Temple's inequality for a quartic potential with a 1/r⁴ core on the half-line

(a) A particle on the half-line x > 0, with ψ(0) = 0, has H = −d²/dx² + V with V = 2x⁴ + 4/x⁴ (ħ²/2m = 1). E₀ is its lowest energy. Enclose E₀ from the mean and variance of H in simple states, with a proved bound on the next level.
(b) As in (a), with V = 2x⁴ + 9/x⁴.

Bounds are rounded outwards (lower ones down, upper ones up). Gaps and percentages come from the rounded numbers as printed.

(a) Writing ψ = xf(x) makes f a radial function in 3 dimensions, with ∇²f = f″ + 2f′/x and weight x².

Let E₁ be the next level. The isotonic potential V₀ = 49x²/4 + 63/(4x²) has levels eₙ = (7/2)(4n + 10). Since
  x⁴(V − V₀ + 143/6) = 2x⁸ − 49x⁶/4 + 143x⁴/6 − 63x²/4 + 4 = 2(x⁴ − 49x²/16 + 5/4)² + (7/128)(x² − 4)² + x⁴/48 ≥ 0
min–max gives E₁ ≥ 49 − 143/6 = 151/6.

If E₁ ≥ ρ, then (H − E₀)(H − ρ) ≥ 0, so a state of mean energy η < ρ and variance σ² gives Temple's bounds η − σ²/(ρ − η) ≤ E₀ ≤ η. Take ρ = 151/6.

For f = φ = x^(9/2) e^(−2x²), (H − 48)f = (2x⁴ − 16x² − 99/(4x²) + 4/x⁴)φ. Averaging over the normalized φ², ⟨xⁿ⁺²⟩/⟨xⁿ⟩ = (n + 12)/8, so ⟨1/x⁸⟩ = 32/15, ⟨1/x⁶⟩ = 16/15, ⟨1/x⁴⟩ = 4/5, ⟨1/x²⟩ = 4/5, ⟨x²⟩ = 3/2, ⟨x⁴⟩ = 21/8, ⟨x⁶⟩ = 21/4 and ⟨x⁸⟩ = 189/16. Then
  (f, (H − 48)f) = ⟨2x⁴ − 16x² − 99/(4x²) + 4/x⁴⟩ = 21/4 − 24 − 99/5 + 16/5 = −707/20
  ‖(H − 48)f‖² = ⟨4x⁸ − 64x⁶ + 256x⁴ − 99x² + 808 − 128/x² + 9801/(16x⁴) − 198/x⁶ + 16/x⁸⟩ = 189/4 − 336 + 672 − 297/2 + 808 − 512/5 + 9801/20 − 1056/5 + 512/15 = 3760/3
so η = 48 − 707/20 = 253/20 and σ² = 3760/3 − (707/20)² = 4453/1200. Thus E₀ ≥ 253/20 − (4453/1200)/(151/6 − 253/20) = 18555/1502 > 12.353.

So 12.353 ≤ E₀ ≤ 12.650, a gap of 4.3% of the zero-point energy (6.93). Numerically (uncertified) E₀ ≈ 12.5840. On the same scale the lower bound misses it by 3.3%, and the upper by 0.95%. By Eckart's inequality this state has a squared overlap of at least (ρ − η)/(ρ − E₀) ≥ (751/60)/(151/6 − 12.353) ≥ 0.976 with the true one.

(b) The isotonic potential V₀ = 16x² + 304/(9x²) has levels eₙ = 4(4n + 41/3). Since
  x⁴(V − V₀ + 81/2) = 2x⁸ − 16x⁶ + 81x⁴/2 − 304x²/9 + 9 = (x² − 5/8)²[2(x² − 27/8)² + 1/16] + 29x²/576 + 157/2048 ≥ 0
min–max gives E₁ ≥ 212/3 − 81/2 = 181/6.

Take ρ = 181/6.

For f = φ = x^(11/2) e^(−2x²), (H − 56)f = (2x⁴ − 16x² − 143/(4x²) + 9/x⁴)φ. Averaging over the normalized φ², ⟨xⁿ⁺²⟩/⟨xⁿ⟩ = (n + 14)/8, so ⟨1/x⁸⟩ = 32/45, ⟨1/x⁶⟩ = 8/15, ⟨1/x⁴⟩ = 8/15, ⟨1/x²⟩ = 2/3, ⟨x²⟩ = 7/4, ⟨x⁴⟩ = 7/2, ⟨x⁶⟩ = 63/8 and ⟨x⁸⟩ = 315/16. Then
  (f, (H − 56)f) = ⟨2x⁴ − 16x² − 143/(4x²) + 9/x⁴⟩ = 7 − 28 − 143/6 + 24/5 = −1201/30
  ‖(H − 56)f‖² = ⟨4x⁸ − 64x⁶ + 256x⁴ − 143x² + 1180 − 288/x² + 20449/(16x⁴) − 1287/(2x⁶) + 81/x⁸⟩ = 315/4 − 504 + 896 − 1001/4 + 1180 − 192 + 20449/30 − 1716/5 + 288/5 = 24068/15
so η = 56 − 1201/30 = 479/30 and σ² = 24068/15 − (1201/30)² = 1679/900. Thus E₀ ≥ 479/30 − (1679/900)/(181/6 − 479/30) = 40475/2556 > 15.835.

So 15.835 ≤ E₀ ≤ 15.967, a gap of 1.8% of the zero-point energy (7.46). Numerically (uncertified) E₀ ≈ 15.9473. On the same scale the lower bound misses it by 1.5%, and the upper by 0.26%. By Eckart's inequality this state has a squared overlap of at least (ρ − η)/(ρ − E₀) ≥ (71/5)/(181/6 − 15.835) ≥ 0.9908 with the true one.